Critical couplings of the well (e^(−r) − e^(−2r))/r in two dimensions, from Birman–Schwinger traces

In the continuum in two dimensions, H = −∇² − g v(r) (ħ = 1, mass ½), with v(r) = (e^(−r) − e^(−2r))/r. Bound states with |m| = 1 appear at couplings g₁ < g₂ < …. Bound the first two from the sums Tₙ = Σⱼ gⱼ⁻ⁿ, then repeat for |m| = 2 and for |m| = 3.

Bounds are rounded outwards (lower ones down, upper ones up). Percentages come from the printed numbers.

At zero energy the radial function is r f, with f″ + 3f′/r = −g v f and f(0) = 1. It decays when the Jost function D(g) = f(∞) vanishes. Expanding f = Σ(−g)ⁿfₙ gives f₀ = 1 and fₙ₊₁(r) = ∫₀^r s v(s) [1 − (s/r)²] fₙ(s) ds/2, and these nested integrals were enclosed with piecewise Taylor polynomials in 0.3 s. With D = Σ(−g)ⁿdₙ:

d₁ = ∫ r v dr/2 = 1/4 = 0.25
d₂ ≈ 0.02158861, d₃ ≈ 0.0009436272, d₄ ≈ 0.00002486311, d₅ ≈ 4.374721×10⁻⁷, d₆ ≈ 5.500211×10⁻⁹

Decimals are shown rounded, and later steps use unrounded values. D is the determinant Π(1 − g/gⱼ) of a positive kernel, so T₁ = d₁, T₂ = d₁T₁ − 2d₂, and so on by Newton's identities:

T₂ ≈ 0.06250000 − 0.04317722 ≈ 0.01932278
T₃ ≈ 0.0048306941 − 0.0053971529 + 0.0028308815 ≈ 0.002264423
T₄ ≈ 0.00056610567 − 0.00041715192 + 0.00023590679 − 0.00009945242 ≈ 0.0002854081
T₅ ≈ 0.00003667137, T₆ ≈ 4.738990×10⁻⁶

Positivity means Tₙ^(−1/n) < g₁ < Tₙ₋₁/Tₙ. By Bonferroni's inequalities, the first zero of D cut off at order n is a lower bound for odd n and an upper one for even n. A validated node count gives 7.71753 < g₁ < 7.71754, and brackets give each printed bound's relative error, from the middle of that interval.

n | Tₙ^(−1/n) | Tₙ₋₁/Tₙ | zero at order n
1 | 4.00 (48%) | none | 4.00 (48%)
2 | 7.19 (6.8%) | 12.94 (68%) | none
3 | 7.61 (1.4%) | 8.54 (11%) | 6.81 (12%)
4 | 7.693 (0.32%) | 7.94 (2.9%) | 8.02 (3.9%)
5 | 7.7114 (0.079%) | 7.783 (0.85%) | 7.694 (0.30%)
6 | 7.7158 (0.022%) | 7.739 (0.28%) | 7.7193 (0.023%)

Four traces also define a 2×2 Ritz problem, (T₁ − gT₂)(T₃ − gT₄) = (T₂ − gT₃)², or g² − 71.26113g + 497.6822 = 0. Its roots G₁ ≈ 7.8483 and G₂ ≈ 63.413 give g₁ ≤ 7.85, 1.7 times closer than T₃/T₄, and g₂ ≤ 63.5. Taking G₂⁻⁴ ≈ 6.18×10⁻⁸ out of T₄ raises that trace's bound from 7.69366 to g₁ ≥ 7.69408, which removes 1.8% of its error. Taking G₁⁻² ≈ 0.016235 out of T₂ gives g₂ ≥ 17.9, which is 24% below the node count's g₂ ≈ 23.450.

For |m| = 2, the kernel is [1 − (s/r)⁴]/4:
d₁ = ∫ r v dr/4 = 1/8 = 0.125
d₂ ≈ 0.006470369, d₃ ≈ 0.0001895720, d₄ ≈ 3.607784×10⁻⁶
T₂ ≈ 0.015625000 − 0.012940738 ≈ 0.002684262
T₃ ≈ 0.00033553270 − 0.00080879615 + 0.00056871601 ≈ 0.00009545256
T₄ ≈ 0.000011931570 − 0.000017368164 + 0.000023696500 − 0.000014431137 ≈ 3.828769×10⁻⁶
Then g² − 190.6803g + 4052.649 = 0, so 22.60 ≤ g₁ ≤ 24.4 and, from T₃, 33.6 ≤ g₂ ≤ 167.

For |m| = 3, the kernel is [1 − (s/r)⁶]/6:
d₁ = ∫ r v dr/6 = 1/12 ≈ 0.08333333
d₂ ≈ 0.003064046, d₃ ≈ 0.00006697685, d₄ ≈ 9.883732×10⁻⁷
T₂ ≈ 0.006944444 − 0.006128091 ≈ 0.0008163530
T₃ ≈ 0.00006802941 − 0.00025533714 + 0.00020093055 ≈ 0.00001362282
T₄ ≈ 1.1352354×10⁻⁶ − 2.5013429×10⁻⁶ + 5.5814043×10⁻⁶ − 3.9534928×10⁻⁶ ≈ 2.618040×10⁻⁷
Then g² − 380.0561g + 16657.82 = 0, so 44.2 ≤ g₁ ≤ 50.6 and, from T₃, 55.3 ≤ g₂ ≤ 330.

In these two cases node counts give g₁ ≈ 22.999 and 45.925, and g₂ ≈ 46.094 and 76.384, so g₂/g₁ goes from 3.04 to 2.00 and 1.66. Bargmann's 1/T₁ now falls short of g₁ by 65% and 74%, and T₂^(−1/2) by 16% and 24%. These intervals don't order the second |m| = 1 level and the first |m| = 3 level, which the node count puts at g ≈ 23.450 and 45.925.